Two bosons and an impurity in a one-dimensional trap

Two identical bosons A of mass 1 and an atom B of mass 3 move on a continuous line, each in a harmonic trap with ħ = ω = 1. Pairs repel by gδ(x − x′), with g(AA) = 0 and g(AB) = 2. E is the lowest level of even parity of the internal motion, without the centre of mass's ½.

Bounds are rounded outwards (lower ones down, upper ones up). Gaps come from the printed numbers.

In mass-scaled coordinates this is a plane oscillator, where a pair of reduced mass μ makes a δ line of strength γ = g√μ: 2√(3/4) = 1.7321 for AB. Each ordering fills a wedge of angle φ, with cos²φ = (1/2) × (3/4)/1² = 3/8 (52.24°) for AAB and cos²φ = (3/4) × (3/4)/3² = 1/16 (75.52°) for ABA. Free levels are 1, 3, 3, 5, 5, 5, 7, 7, …, and hard cores on all three pairs give 1 + 180°/75.52° in ABA, so 1 ≤ E ≤ 3.384.

In the free state with (0, 0) quanta along and across AA, √π V = 2 × 1.7321 ≈ 3.464, so first order estimates 1 + 3.464/√π = 2.954.

Weinstein weakens each line by letting it act on only n Hermite modes. With G their free resolvent, each negative eigenvalue of 1/γ + G(ε) is a level lifted above ε. Take ε = 1.97 and the mode exp(−x²/2), which leaves 1.47 for the motion across. On one line G = Γ(−0.485)/2Γ(0.015) = −0.0269. Between lines √π G = Σⱼ C(2j, j) 4⁻ʲ cos²ʲφ/(2j + 1 − ε):
AB and the other AB: −1/0.97 + (1/32)/1.03 + (3/2048)/3.03 + 7.63×10⁻⁵/5.03 + 4.17×10⁻⁶/7.03 + …, so the whole series gives G = −0.5642.
On the normalized sum of the AB modes, 1/γ + G = 0.5774 − 0.0269 − 0.5642 ≈ −0.014. Of one free level under 1.97, none can stay, so E ≥ 1.97. At 2.02, 0.060 lifts zero of one, too few.

Rayleigh–Ritz with polynomials in each wedge's polar coordinates gives upper bounds. Gaps are relative to the shift from 1, about 1.06.
n | trial functions | lower | upper | gap | time
1 | 6 | 1.979 | 2.076 | 9.2% | 20 ms
2 | 15 | 2.049 | 2.064 | 1.4% | 20 ms
4 | 45 | 2.0600 | 2.0631 | 0.29% | 30 ms
8 | 91 | 2.06216 | 2.06300 | 0.079% | 30 ms
16 | 191 | 2.06273 | 2.06300 | 0.025% | 60 ms
32 | 305 | 2.062910 | 2.062995 | 0.0080% | 0.11 s
So 2.062910 ≤ E ≤ 2.062995.

The same methods enclose the other low levels of this symmetry.
level | free | bounds (lower at n = 8) | all cores hard
second | 3 | [3.079874, 3.079905] | 1 + 180°/52.24° ≈ 4.446 in AAB
third | 3 | [3.9228, 3.9248] | 3 + 180°/75.52° ≈ 5.383 in ABA
fourth | 5 | [5.065023, 5.065086] | 3 + 180°/52.24° ≈ 6.446 in AAB
fifth | 5 | [5.571765, 5.571833] | 5 + 180°/75.52° ≈ 7.383 in ABA
sixth | 5 | [5.8332, 5.8363] | 1 + 360°/52.24° ≈ 7.891 in AAB

Scaling all couplings:
g(AB) | lower at n = 16 | upper
0.2 | 1.1824645 | 1.1824667
1 | 1.704071 | 1.704169
4 | 2.37414 | 2.37453
20 | 2.66313 | 2.66347